A two-electron ZnSe quantum dot in a magnetic field

Two electrons move in a continuous plane with ħω₀ = 1 meV of parabolic confinement and a perpendicular field of 4 T. ZnSe is modelled by one band with m* = 0.16, dielectric constant 9 and |g*| = 1.1, taking 1 hartree = 27211.4 meV and μ_B = 0.057884 meV/T as exact. Is the ground state a singlet or a triplet?

Bounds on ε, on energies and on the fields at which levels change order are rounded outwards (lower ones down, upper ones up). Percentages come from the printed bounds.

In meV, ½ħω_c = 0.057884 × 4/0.16 = 1.447100, ħω = √(1² + 1.447100²) = 1.759005, and the effective hartree is 27211.4 × 0.16/9² = 53.75091. So the relative motion is p² + r²/4 + λ/r with λ = √(53.75091/1.759005) = 5.527890. If λ/r raises its lowest level of angular momentum m by ε, the energy is 1.759005(2 + m + ε) − 1.447100m, less 1.1 × 0.057884 × 4 = 0.254690 for the triplets of odd m. Only m ≥ 0 can win.

In the free state, Bazley gives ε ≥ min(λ/⟨r⟩, 2), and first order ε ≤ λ⟨r⟩/(2m + 1). The tangent 1/r ≥ 3/2a − r²/2a³ leaves an oscillator.
m | ⟨r⟩ | Bazley | a | tangent | first order
0 | √(π/2) | 2.000 | 2.3 | 3.6051 + 1(√0.0913 − 1), so 2.907 | 6.929
1 | (3/2)√(π/2) | 2.000 | 2.6 | 3.1892 + 2(√0.3710 − 1), so 2.407 | 3.465
2 | (15/8)√(π/2) | 2.000 | 2.9 | 2.8593 + 3(√0.5467 − 1), so 2.077 | 2.599
3 | (35/16)√(π/2) | 2.000 | 3.2 | 2.5912 + 4(√0.6626 − 1), so 1.847 | 2.166
4 | (315/128)√(π/2) | 1.792 | 3.4 | 2.4388 + 5(√0.7187 − 1), so 1.677 | 1.895
5 | (693/256)√(π/2) | 1.629 | 3.7 | 2.2410 + 6(√0.7817 − 1), so 1.545 | 1.705
6 | (3003/1024)√(π/2) | 1.503 | 3.9 | 2.1261 + 7(√0.8136 − 1), so 1.440 | 1.563

Now let f be that state times n powers of r. Rayleigh–Ritz gives upper bounds, and the inner projection λ/r ≥ λ|g⟩⟨g|r|g⟩⁻¹⟨g|, on the functions g = (free Hamiltonian − energy)f, gives lower ones.
m | at λ = 0 | simple bounds | n = 8
0 | 3.518 | [8.631, 15.707] | [9.80518, 9.80519]
1 | 3.575 | [7.809, 9.671] | [8.48709, 8.48710]
2 | 4.142 | [7.795, 8.714] | [8.22682, 8.22683]
3 | 4.199 | [7.717, 8.010] | [7.74750, 7.74751]
4 | 4.766 | [7.917, 8.099] | [7.93704, 7.93705]
5 | 4.823 | [7.688, 7.822] | [7.71285, 7.71286]
6 | 5.389 | [8.033, 8.139] | [8.05991, 8.05992]
The tangent at a = 4.2 puts m = 7 above 7.827 even with the Zeeman term, and rises by about 0.18 for each further m. So the ground state is the m = 5 triplet, with the m = 4 singlet 0.22418 to 0.22420 meV higher. Of the listed m, the simple bounds would leave m = 1, 2, 3 and 5 open.

The first five m have these energies at other fields, where a higher m may lie lower.
B (T) | ħω | λ | m = 0 | m = 1 | m = 2 | m = 3 | m = 4
0 | √(1 + 0²) = 1.000 | 7.332 | [6.348, 6.349] | [6.527, 6.528] | [6.989, 6.990] | [7.621, 7.622] | [8.356, 8.357]
1 | √(1 + 0.361775²) = 1.06343 | 7.109 | [6.653, 6.654] | [6.423, 6.424] | [6.623, 6.624] | [6.878, 6.879] | [7.367, 7.368]
2 | √(1 + 0.72355²) = 1.2343 | 6.599 | [7.458, 7.459] | [6.845, 6.846] | [6.850, 6.851] | [6.810, 6.811] | [7.144, 7.145]
6 | √(1 + 2.171²) = 2.390 | 4.742 | [12.453, 12.454] | [10.479, 10.480] | [10.046, 10.047] | [9.230, 9.231] | [9.378, 9.379]
8 | √(1 + 2.894²) = 3.062 | 4.190 | [15.134, 15.135] | [12.537, 12.538] | [11.980, 11.981] | [10.875, 10.876] | [11.027, 11.028]
12 | √(1 + 4.341²) = 4.455 | 3.474 | [20.383, 20.384] | [16.608, 16.609] | [15.887, 15.888] | [14.274, 14.275] | [14.501, 14.502]

These selected pairs of levels provably change order:
m | n | between (T) | width/upper end | time
0 and 1 | 2 | not resolved | – | –
0 and 1 | 3 | 0.29 and 1.09 | 73% | 0.37 s
0 and 1 | 4 | 0.4255 and 0.4322 | 1.6% | 0.26 s
0 and 1 | 6 | 0.42853 and 0.42854 | 0.0023% | 0.19 s
1 and 3 | 8 | 1.91785 and 1.91786 | 0.00052% | 0.26 s
1 and 2 | 8 | 2.02863 and 2.02864 | 0.00049% | 0.27 s